A ground-state mean from energy bounds: the XXZ model on a star with three arms

Each site has a spin ½ with Pauli matrices X, Y, Z, and a string is a product of these. Enclose ⟨O⟩ in any ground state, for
  (a) H = −X₁X₂ − Y₁Y₂ − X₁X₃ − Y₁Y₃ − X₁X₄ − Y₁Y₄ + Z₁Z₂ + 2Z₁Z₃ + 2Z₁Z₄
    O = −Z₁Z₂ − Z₁Z₃ − Z₁Z₄
  (b) H = −2X₁X₂ − 2Y₁Y₂ − 2X₁X₃ − 2Y₁Y₃ − 2X₁X₄ − 2Y₁Y₄ + 3Z₁Z₂ + 3Z₁Z₃ + 3Z₁Z₄
    O = X₁X₂ + X₁X₃ + X₁X₄

Bounds are rounded outwards (lower ones down, upper ones up). Percentages come from the rounded numbers as printed.

(a) For an upper bound, start from the uniform mixture with Z₁Z₂ = Z₁Z₃ = Z₁Z₄ = −1. With c = cos θ and s = sin θ, U = exp(iθG/2) has U†PU = cP + i·sPG if P anticommutes with G. Apply U in turn for
  G = X₁Y₃Z₄, c₁ = 4/5, s₁ = −3/5
  G = X₁Z₃Y₄, c₂ = 15/17, s₂ = −8/17
  G = Y₁X₂Z₃, c₃ = 12/13, s₃ = 5/13
Only products of the fixed strings have nonzero means in the starting state, so ⟨X₁X₂⟩ = c₂s₃ = 75/221, ⟨Y₁Y₂⟩ = c₁s₃ = 4/13, ⟨X₁X₃⟩ = −s₁c₂ = 9/17, ⟨Y₁Y₃⟩ = −s₁c₃ = 36/65, ⟨X₁X₄⟩ = −c₁s₂c₃ = 384/1105, ⟨Y₁Y₄⟩ = −s₂ = 8/17, ⟨Z₁Z₂⟩ = −c₁c₂ = −12/17, ⟨Z₁Z₃⟩ = −c₂c₃ = −180/221, ⟨Z₁Z₄⟩ = −c₁c₃ = −48/65. This gives ⟨H⟩ = −75/221 − 4/13 − 9/17 − 36/65 − 384/1105 − 8/17 − 12/17 + 2·(−180/221) + 2·(−48/65) = −7028/1105 ≤ −6.3601.

If K = H + λO has ⟨K⟩ ≥ L in every state, then in a ground state λ⟨O⟩ is at least L minus the trial energy.

For λ = 1/2, K = −X₁X₂ − Y₁Y₂ − X₁X₃ − Y₁Y₃ − X₁X₄ − Y₁Y₄ + (1/2)Z₁Z₂ + (3/2)Z₁Z₃ + (3/2)Z₁Z₄. On any set of mutually anticommuting strings P, Σ⟨P⟩² ≤ 1, because the operator Σ⟨P⟩P has the mean Σ⟨P⟩² and squares to that same number. These inequalities can be added with weights. The weighted sets
  3 × {Y₁Y₂, X₁X₄, Z₁Z₃}
  3 × {X₁X₂, Y₁Y₃, Z₁Z₄}
  1 × {Y₁Y₂, X₁X₃, Z₁Z₄}
  1 × {X₁X₂, Y₁Y₄, Z₁Z₃}
  2 × {X₁X₃, Y₁Y₄, Z₁Z₂}
add up to 4⟨X₁X₂⟩² + 4⟨Y₁Y₂⟩² + 3⟨X₁X₃⟩² + 3⟨Y₁Y₃⟩² + 3⟨X₁X₄⟩² + 3⟨Y₁Y₄⟩² + 2⟨Z₁Z₂⟩² + 4⟨Z₁Z₃⟩² + 4⟨Z₁Z₄⟩² ≤ 10. By Cauchy–Schwarz, with each squared coupling divided by its coefficient in that sum,
  ⟨K⟩² ≤ 10·(1/4 + 1/4 + 1/3 + 1/3 + 1/3 + 1/3 + (1/4)/2 + (9/4)/4 + (9/4)/4) = 185/6,
so ⟨O⟩ ≥ (−√(185/6) + 6.3601)/(1/2) ≥ 1.614.

For λ = −3/2, K = −X₁X₂ − Y₁Y₂ − X₁X₃ − Y₁Y₃ − X₁X₄ − Y₁Y₄ + (5/2)Z₁Z₂ + (7/2)Z₁Z₃ + (7/2)Z₁Z₄. The weighted sets
  6 × {Y₁Y₂, X₁X₄, Z₁Z₃}
  6 × {X₁X₂, Y₁Y₃, Z₁Z₄}
  1 × {Y₁Y₂, X₁X₃, Z₁Z₄}
  1 × {X₁X₂, Y₁Y₄, Z₁Z₃}
  5 × {X₁X₃, Y₁Y₄, Z₁Z₂}
add up to 7⟨X₁X₂⟩² + 7⟨Y₁Y₂⟩² + 6⟨X₁X₃⟩² + 6⟨Y₁Y₃⟩² + 6⟨X₁X₄⟩² + 6⟨Y₁Y₄⟩² + 5⟨Z₁Z₂⟩² + 7⟨Z₁Z₃⟩² + 7⟨Z₁Z₄⟩² ≤ 19. By Cauchy–Schwarz,
  ⟨K⟩² ≤ 19·(1/7 + 1/7 + 1/6 + 1/6 + 1/6 + 1/6 + (25/4)/5 + (49/4)/7 + (49/4)/7) = 9101/84,
so ⟨O⟩ ≤ (√(9101/84) − 6.3601)/(3/2) ≤ 2.700.

Hence 1.614 ≤ ⟨O⟩ ≤ 2.700, which is 18% of [−3, 3]. Numerically (uncertified) ⟨O⟩ ≈ 2.370.

(b) For an upper bound, start from the uniform mixture with Z₁Z₂ = Z₁Z₃ = Z₁Z₄ = −1. Apply U in turn for
  G = X₁Y₃Z₄, c₁ = 4/5, s₁ = −3/5
  G = X₁Z₃Y₄, c₂ = 15/17, s₂ = −8/17
  G = X₁Y₂Z₄, c₃ = 15/17, s₃ = −8/17
Then ⟨X₁X₂⟩ = −c₂s₃ = 120/289, ⟨Y₁Y₂⟩ = −c₁s₃ = 32/85, ⟨X₁X₃⟩ = −s₁c₂ = 9/17, ⟨Y₁Y₃⟩ = −s₁c₃ = 9/17, ⟨X₁X₄⟩ = −c₁s₂c₃ = 96/289, ⟨Y₁Y₄⟩ = −s₂ = 8/17, ⟨Z₁Z₂⟩ = −c₁c₂ = −12/17, ⟨Z₁Z₃⟩ = −c₂c₃ = −225/289, ⟨Z₁Z₄⟩ = −c₁c₃ = −12/17. This gives ⟨H⟩ = −2·(120/289) − 2·(32/85) − 2·(9/17) − 2·(9/17) − 2·(96/289) − 2·(8/17) + 3·(−12/17) + 3·(−225/289) + 3·(−12/17) ≤ −11.8775.

For λ = 1, K = −X₁X₂ − 2Y₁Y₂ − X₁X₃ − 2Y₁Y₃ − X₁X₄ − 2Y₁Y₄ + 3Z₁Z₂ + 3Z₁Z₃ + 3Z₁Z₄. The weighted sets
  1 × {Y₁Y₂, X₁X₄, Z₁Z₃}
  1 × {X₁X₂, Y₁Y₃, Z₁Z₄}
  1 × {X₁X₃, Y₁Y₄, Z₁Z₂}
add up to ⟨X₁X₂⟩² + ⟨Y₁Y₂⟩² + ⟨X₁X₃⟩² + ⟨Y₁Y₃⟩² + ⟨X₁X₄⟩² + ⟨Y₁Y₄⟩² + ⟨Z₁Z₂⟩² + ⟨Z₁Z₃⟩² + ⟨Z₁Z₄⟩² ≤ 3. By Cauchy–Schwarz,
  ⟨K⟩² ≤ 3·(1 + 4 + 1 + 4 + 1 + 4 + 9 + 9 + 9) = 126,
so ⟨O⟩ ≥ (−√126 + 11.8775) ≥ 0.652.

For λ = −3/2, K = −(7/2)X₁X₂ − 2Y₁Y₂ − (7/2)X₁X₃ − 2Y₁Y₃ − (7/2)X₁X₄ − 2Y₁Y₄ + 3Z₁Z₂ + 3Z₁Z₃ + 3Z₁Z₄. The weighted sets
  1 × {Y₁Y₂, X₁X₄, Z₁Z₃}
  1 × {X₁X₂, Y₁Y₃, Z₁Z₄}
  1 × {X₁X₃, Y₁Y₄, Z₁Z₂}
add up to ⟨X₁X₂⟩² + ⟨Y₁Y₂⟩² + ⟨X₁X₃⟩² + ⟨Y₁Y₃⟩² + ⟨X₁X₄⟩² + ⟨Y₁Y₄⟩² + ⟨Z₁Z₂⟩² + ⟨Z₁Z₃⟩² + ⟨Z₁Z₄⟩² ≤ 3. By Cauchy–Schwarz,
  ⟨K⟩² ≤ 3·((49/4)/1 + 4 + (49/4)/1 + 4 + (49/4)/1 + 4 + 9 + 9 + 9) = 909/4,
so ⟨O⟩ ≤ (√(909/4) − 11.8775)/(3/2) ≤ 2.132.

Hence 0.652 ≤ ⟨O⟩ ≤ 2.132, which is 25% of [−3, 3]. Numerically ⟨O⟩ ≈ 1.309, on average over the degenerate ground states.